Bound states of a waveguide dead end with one lead

· A · B ·
· C D E ·
F G H I J
↓ · · · ·

The lettered columns are 2, 1, 1, 1 and 2 wide, and the rows, from the top, 2, 1 and 2 high. The arrow continues its row or column to infinity. With hard walls, bound the eigenvalues λₙ of −∇² below the continuum.

Bounds are rounded outwards (lower ones down, upper ones up). Gaps and binding energies come from the printed numbers.

The lead is 2 wide, so the continuum's edge is π²/4 = 2.467401. Hersch's method gives each shared border its own number p, and adds p∫ψ² over that border to the energy on one side and −p∫ψ² on the other, which changes nothing in total. Each piece then separates into intervals with these Robin coefficients at their ends (∞ at walls), and λ₁ is at least the lowest piece's level. The table gives each interval's two coefficients and its ground state, with rounded constants and coordinates measured within the piece, and adds up the exact levels, each rounded down.

piece | x ends: ground state | y ends: ground state | level ≥
A | (∞, ∞): sin(πx) | (−2.89, ∞): sinh(2.89(2−y)) | 9.869 − 8.352 = 1.517
B | (∞, ∞): sin(πx) | (−2.89, ∞): sinh(2.89(2−y)) | 9.869 − 8.352 = 1.517
C | (∞, −0.04): sin(1.54x) | (−1.09, 2.89): sinh(0.928(1−y) + 0.33) | 2.386 − 0.861 = 1.525
D | (0.04, 0.23): cos(0.506x − 0.079) | (−0.54, ∞): sin(1.12(1−y)) | 0.255 + 1.259 = 1.514
E | (−0.23, ∞): sin(1.41(1−x)) | (−0.94, 2.89): sinh(0.686(1−y) + 0.24) | 1.985 − 0.471 = 1.514
F | (∞, −0.35): sin(0.460x) | (0.98, ∞): sin(1.14(2−y)) | 0.211 + 1.300 = 1.511
G | (0.35, −0.13): cos(0.403x − 0.72) | (∞, 1.09): sin(1.16y) | 0.162 + 1.350 = 1.512
H | (0.13, 0.36): cos(0.678x − 0.19) | (∞, 0.54): sin(1.03y) | 0.459 + 1.055 = 1.514
I | (−0.36, 1.01): sin(0.484(1−x) + 0.45) | (∞, 0.94): sin(1.13y) | 0.234 + 1.281 = 1.515
J | (−1.01, ∞): sinh(0.969(2−x)) | (∞, ∞): sin(πy/2) | −0.939 + 2.467 = 1.528

The lead at F, with p = −0.98, has π²/4 − 0.98² ≥ 1.507. So λ₁ ≥ 1.507.

Cutting off a lead 1.5 widths down with a Robin wall of coefficient κ leaves a tail that costs at least its threshold minus κ². So λₙ is at least the smaller of that and the cut region's n-th level, which finite elements bound by Lehmann–Goerisch. The same functions, with tails that decay at the rate κ, give upper bounds. Binding is the edge minus the upper bound.

n | κ | lower | upper | binding/edge | gap/binding
1 | 0.8922 | 1.67116 | 1.67119 | 32.3% | 0.0038%
2 | 0.2287 | 2.41501 | 2.41507 | 2.12% | 0.11%

Neumann cuts at the arrows' tails leave level 3 at or above 3.349, so exactly two levels lie below the edge. The maps give the trial probabilities in percent (uncertified), with the sign of ψ, or ± where both signs matter.

n = 1, with 1% in the lead:
 · <1  · <1  ·
 ·  3  8  3  ·
 8 22 34 18  3

n = 2, with 48% in the lead:
  ·  <1   ·  <1   ·
  ·  <1  −1  −1   ·
+34  +3  −3  −7  −3